Comparing ten minima of two electrons on five charges 3/4

Two electrons move in the continuum around fixed charges 3/4, 3/4, 3/4, 3/4 and 3/4. In atomic units Ĥ has their kinetic energy and all Coulomb energies, including C/R among the centres. E(R) is the lowest level of the symmetry named:
(a) X(1), X(2), X(3), X(4) and X(5) lie on a line in that order, with spacing R: ¹Σg⁺ (totally symmetric) of D∞h
(b) X(1) and X(2) are the poles of a trigonal bipyramid with every edge R, and X(3), X(4) and X(5) go round its equator: ¹A₁′ of D3h
(c) X(2), X(3), X(4) and X(5) go round a square, at a distance R from X(1) at its centre: ¹A₁g of D4h
(d) X(1) is the apex of a square pyramid with every edge R, and X(2), X(3), X(4) and X(5) go round its base: ¹A₁ of C4v
(e) X(1), X(2), X(3), X(4) and X(5) go round a regular pentagon of side R: ¹A₁′ of D5h
(f) X(2), X(3), X(4) and X(5) form a regular tetrahedron, at a distance R from X(1) at its centre: ¹A₁ of Td
(g) The equilateral triangles X(1)–X(2)–X(3) and X(1)–X(4)–X(5), of side R, point in opposite directions from X(1), in one plane, with X(2) on the same side as X(4): ¹Ag of D2h
(h) The equilateral triangles X(1)–X(2)–X(3) and X(1)–X(4)–X(5), of side R, point in opposite directions from X(1), in perpendicular planes: ¹A₁ of D2d
(i) X(2), X(3), X(4) and X(5) follow each other at steps of 60° on a circle of radius R about X(1): ¹A₁ of C2v
(j) X(1), X(2), X(3), X(4) and X(5) form a planar zigzag with bonds R and angles of 120°: ¹A₁ of C2v
How do their minima over R compare?

Bounds are rounded outwards (lower ones down, upper ones up). Differences between minima and their percentages come from the printed bounds.

At sizes chosen from an uncertified scan of each curve, correlated Gaussians give upper bounds. Lower bounds come from Bazley's projection of the repulsion, or from Temple's inequality weighted by the inverse kinetic energy, with Bazley's bound on the next level of the same symmetry. Near each minimum:

curve | C | enclosures of E at sizes R
(a) | 4·(9/16)/1 + 3·(9/16)/2 + 2·(9/16)/3 + (9/16)/4 = 3.609375 | [−0.6586243, −0.6586074] at 2.64, [−0.6586680, −0.6586489] at 2.67, [−0.6586323, −0.6586133] at 2.715
(b) | 9·(9/16)/1 + (9/16)/1.633 ≈ 5.407 | [−0.7259458, −0.7259293] at 2.547, [−0.7259581, −0.7259475] at 2.56, [−0.72593981, −0.72593101] at 2.581
(c) | 4·(9/16)/1 + 4·(9/16)/1.414 + 2·(9/16)/2 ≈ 4.40 | [−0.72128949, −0.72128029] at 2.235, [−0.72130577, −0.72129738] at 2.25, [−0.72129030, −0.72128077] at 2.265
(d) | 8·(9/16)/1 + 2·(9/16)/1.414 ≈ 5.30 | [−0.7188357, −0.7188230] at 2.503, [−0.7188622, −0.7188479] at 2.52, [−0.7188381, −0.7188250] at 2.542
(e) | 5·(9/16)/1 + 5·(9/16)/1.618 ≈ 4.551 | [−0.67106319, −0.67106080] at 2.395, [−0.67106750, −0.67106531] at 2.4, [−0.67106439, −0.67106215] at 2.415
(f) | 4·(9/16)/1 + 6·(9/16)/1.633 ≈ 4.317 | [−0.73310547, −0.73310203] at 2.156, [−0.73311586, −0.73311251] at 2.16, [−0.73310965, −0.73310660] at 2.19
(g) | 6·(9/16)/1 + 2·(9/16)/1.732 + 2·(9/16)/2 ≈ 4.587 | [−0.69552268, −0.69551846] at 2.475, [−0.69553014, −0.69552592] at 2.49, [−0.69552314, −0.69551862] at 2.499
(h) | 6·(9/16)/1 + 4·(9/16)/1.871 ≈ 4.578 | [−0.6965744, −0.6965523] at 2.455, [−0.6966145, −0.6965903] at 2.48, [−0.6965690, −0.6965457] at 2.51
(i) | 7·(9/16)/1 + 2·(9/16)/1.732 + (9/16)/2 ≈ 4.868 | [−0.7042805, −0.7042485] at 2.485, [−0.7043369, −0.7043068] at 2.51, [−0.7042831, −0.7042500] at 2.55
(j) | 4·(9/16)/1 + 3·(9/16)/1.732 + 2·(9/16)/2.646 + (9/16)/3.464 ≈ 3.812 | [−0.6686785, −0.6686404] at 2.465, [−0.6687469, −0.6687078] at 2.5, [−0.6686814, −0.6686406] at 2.55

Scaling lengths by R turns R²Ĥ into a kinetic energy plus R times a fixed potential, so R²E is concave and lies above its chords. The chords through those sizes bound the minimum, and chords through further ones, which are not listed, show that E is higher in the rest of the range given. Where that range is open at one end or both, bounds without the electrons' repulsion cover what remains.

curve | sizes solved | range | R at the minimum | minimum | above (f)
(a) | 15 | all R | 2.64 to 2.715 | [−0.658698, −0.6586489] | [0.07441451, 0.0744988] (±0.057%)
(b) | 12 | all R | 2.547 to 2.581 | [−0.725963, −0.7259475] | [0.00714951, 0.0072002] (±0.35%)
(c) | 13 | all R | 2.235 to 2.265 | [−0.7213079, −0.72129738] | [0.01180461, 0.01185032] (±0.19%)
(d) | 12 | all R | 2.503 to 2.542 | [−0.718867, −0.7188479] | [0.01424551, 0.0142998] (±0.19%)
(e) | 14 | all R | 2.395 to 2.415 | [−0.6710726, −0.67106531] | [0.06203991, 0.06208239] (±0.034%)
(f) | 13 | all R | 2.156 to 2.19 | [−0.7331477, −0.73311251] | —
(g) | 14 | all R | 2.475 to 2.499 | [−0.6955334, −0.69552592] | [0.03757911, 0.03762178] (±0.057%)
(h) | 12 | all R | 2.455 to 2.51 | [−0.696622, −0.6965903] | [0.03649051, 0.0365574] (±0.092%)
(i) | 12 | all R | 2.485 to 2.55 | [−0.704358, −0.7043068] | [0.02875451, 0.0288409] (±0.15%)
(j) | 14 | all R | 2.465 to 2.55 | [−0.668784, −0.6687078] | [0.06432851, 0.0644399] (±0.087%)

The minima are ordered (f) < (b) < (c) < (d) < (i) < (h) < (g) < (e) < (j) < (a). At R = 2.16, (f) is at least 0.00714951 below each of the others anywhere in its range. Nothing is proved about other shapes.